Is there a gap in a qubit chain with the moves 010 ↔ 100 and 011 ↔ 101 ↔ 110?

Each site of an infinite chain has the states |0⟩, |1⟩, and H = Σhᵢ, where hᵢ acts on 3 consecutive sites as P₁ + P₂ + 2P₃, with orthogonal projectors on
P₁: 3|010⟩ − 2|100⟩
P₂: |011⟩ − |101⟩ + 2|110⟩
P₃: |001⟩
Bound Δ, the infimum of the positive spectrum over all finite defects and domain walls between zero-energy states.

All bounds are rounded outwards (lower ones down, upper ones up). The percentage width comes from the printed bounds, as does the percentage after “at least”, which is rounded down.

The moves conserve the count N(1). Up to period 3, the repeating patterns on which no term acts are 0 and 1.

Upper bounds. H maps a finite defect in such patterns only to other shapes and positions of it, and any positive level among these is at least Δ (z is the Bloch phase per step, tried at ±1). A search of hundreds of defects for low levels gave these examples:
- …000 1 000… only hops, in steps of 1. On it 13H = 39 − 6z − 6z⁻¹. At z = 1 this is 27/13.
- …111 0 111… only hops, in steps of 1. On it 6H = 6 − 3z − 3z⁻¹ + 2z² + 2z⁻². At z = 1 this is 2/3.
- …111 00 111… reaches more than 1000 shapes. Keeping 3, 10, 40, 200, 1000 of them, always adding the narrowest neighbour (widths up to 4, 11, 41, 201, 1001), and minimizing ⟨H²⟩/⟨H⟩, which ignores zero modes, gives Δ ≤ 1.06, 0.488, 0.306, 0.293, 0.292, the last at z = 1.

On 4 sites, h₁+h₂ splits the strings on which it acts into connected classes:
0001: 2
0010 0100 1000: [[35,−6,0], [−6,13,−6], [0,−6,4]]/13, characteristic polynomial 169x³ − 676x² + 575x − 32, eigenvalues 0.0598, 1.12, 2.82
0011 0101 0110 1001 1010 1100: [[169,−13,26,0,0,0], [−13,67,−26,−36,0,0], [26,−26,65,0,−13,26], [0,−36,0,180,0,0], [0,0,−13,0,67,−62], [0,0,26,0,−62,76]]/78, eigenvalues 0.0958, 0.417, 0.930, 1.81, …
0111 1011 1101 1110: [[1,−1,2,0], [−1,2,−3,2], [2,−3,5,−2], [0,2,−2,4]]/6, eigenvalues 0 (×2), 1/2, 3/2

On 5 sites, h₁+h₂+h₃ has these classes:
00001: 2
00010 00100 01000 10000: [[35,−6,0,0], [−6,39,−6,0], [0,−6,13,−6], [0,0,−6,4]]/13, characteristic polynomial 169x⁴ − 1183x³ + 2567x² − 1721x + 96, eigenvalues 0.0612, 1.13, 2.41, 3.39
the 10 strings connected to 00011: eigenvalues 0.204, 0.435, 1.77, 1.93, …
the 10 strings connected to 00111: eigenvalues 0.279, 0.413, 0.431, 0.644, …
01111 10111 11011 11101 11110: [[1,−1,2,0,0], [−1,2,−3,2,0], [2,−3,6,−3,2], [0,2,−3,5,−2], [0,0,2,−2,4]]/6, characteristic polynomial x²(3x − 2)(6x² − 14x + 5), eigenvalues 0 (×2), (7 − √19)/6, 2/3, (7 + √19)/6

A short certificate, checked exactly, is M = 0.13{h₁,h₂} + 0.35{h₂,h₃} + 0.38{h₃,h₄} + 0.14{h₄,h₅} + 0.23{h₁,h₃} + 0.46{h₂,h₄} + 0.31{h₃,h₅} + 0.25{h₁,h₄} + 0.75{h₂,h₅} + {h₁,h₅} + ΣᵢΣ_P aᵢ(P) g(P) Pᵢ ≥ 0, where h = Σg(P) P:
projector | g | a₁, a₂, a₃, a₄, a₅ | g − Σa
P₁ | 1 | 0.2, 0.3, 0.4, 0.05, −0.05 | 0.1
P₂ | 1 | 0.07, 0.2, 0.3, 0.22, 0.11 | 0.1
P₃ | 2 | 0.2, 0.4, 0.65, 0.5, 0.15 | 0.1
The anticommutators have total weight 1 at each distance up to 4, as in H², and farther terms commute and have products ≥ 0. So the translates of M add up to at most H² − 0.1H, and Δ ≥ 0.1.

Lower bounds. Let εₘ be the least nonzero level of m consecutive terms with open ends. Terms more than 2 apart commute, so their products are ≥ 0, and ‖h‖ ≤ 2. Squaring the block and adding its translates, as Knabe did, then gives Δ ≥ (mεₘ − 2² × 2)/(m − 2), which no length below makes positive. More flexibly, a semidefinite program makes Σᵢⱼhᵢhⱼ/(m − |i − j|) − γΣhᵢ/m + Y⊗1 − 1⊗Y ≥ 0 on the block, where Y acts on the excited states of m − 1 terms, within each class of strings that they connect. Over all translates Y cancels and only distant products are missing, so H² ≥ γH and Δ ≥ γ.
m | largest matrix | εₘ ≥ | in the class of | unknowns in Y | γ | seconds
3 | 10 | 0.0612 | 00010 | 31 | fails (≈ −0.062) | 0.03
4 | 20 | 0.0612 | 000010 | 127 | 0.145 | 0.06
5 | 35 | 0.0612 | 0000010 | 476 | 0.145 | 0.2
6 | 70 | 0.0612 | 00000010 | 1759 | 0.145 | 2
7 | 126 | 0.0612 | 000000010 | 6539 | 0.145 | 46
8 | 252 | 0.0612 | 0000000010 | – | not run | 0.1

What mattered at m = 6. Each version of that inequality is limited by a worst block state (uncertified), whose products at distance 0, 1, … add up to about the best γ, in units of its energy. With Y = 0 it has 34, 64, 2, <1, ≈0, ≈0% of its energy on successive terms, whereas Y forces equal shares.
version | % of its energy in the leading parts of h | products by distance | γ
Y = 0 | P₁: 80, P₃: 20 | 1.203, −1.475, 0.132, ≈0, ≈0, ≈0 | none
no products beyond distance 2 | P₂: 78, P₁: 18, P₃: 4 | 1.037, −0.562, −0.357 | 0.117
full | P₂: 100 | 1.000, −0.375, −0.479, ≈0, ≈0, ≈0 | 0.145

So 0.145 ≤ Δ ≤ 0.292, a width of 50% of the upper bound. The level ε₈ ≤ 0.0613, with 34, 64, 2, ≈0, ≈0, ≈0, ≈0, ≈0% of its energy on successive terms, lies at least 57% below Δ: the ends put it inside the bulk gap.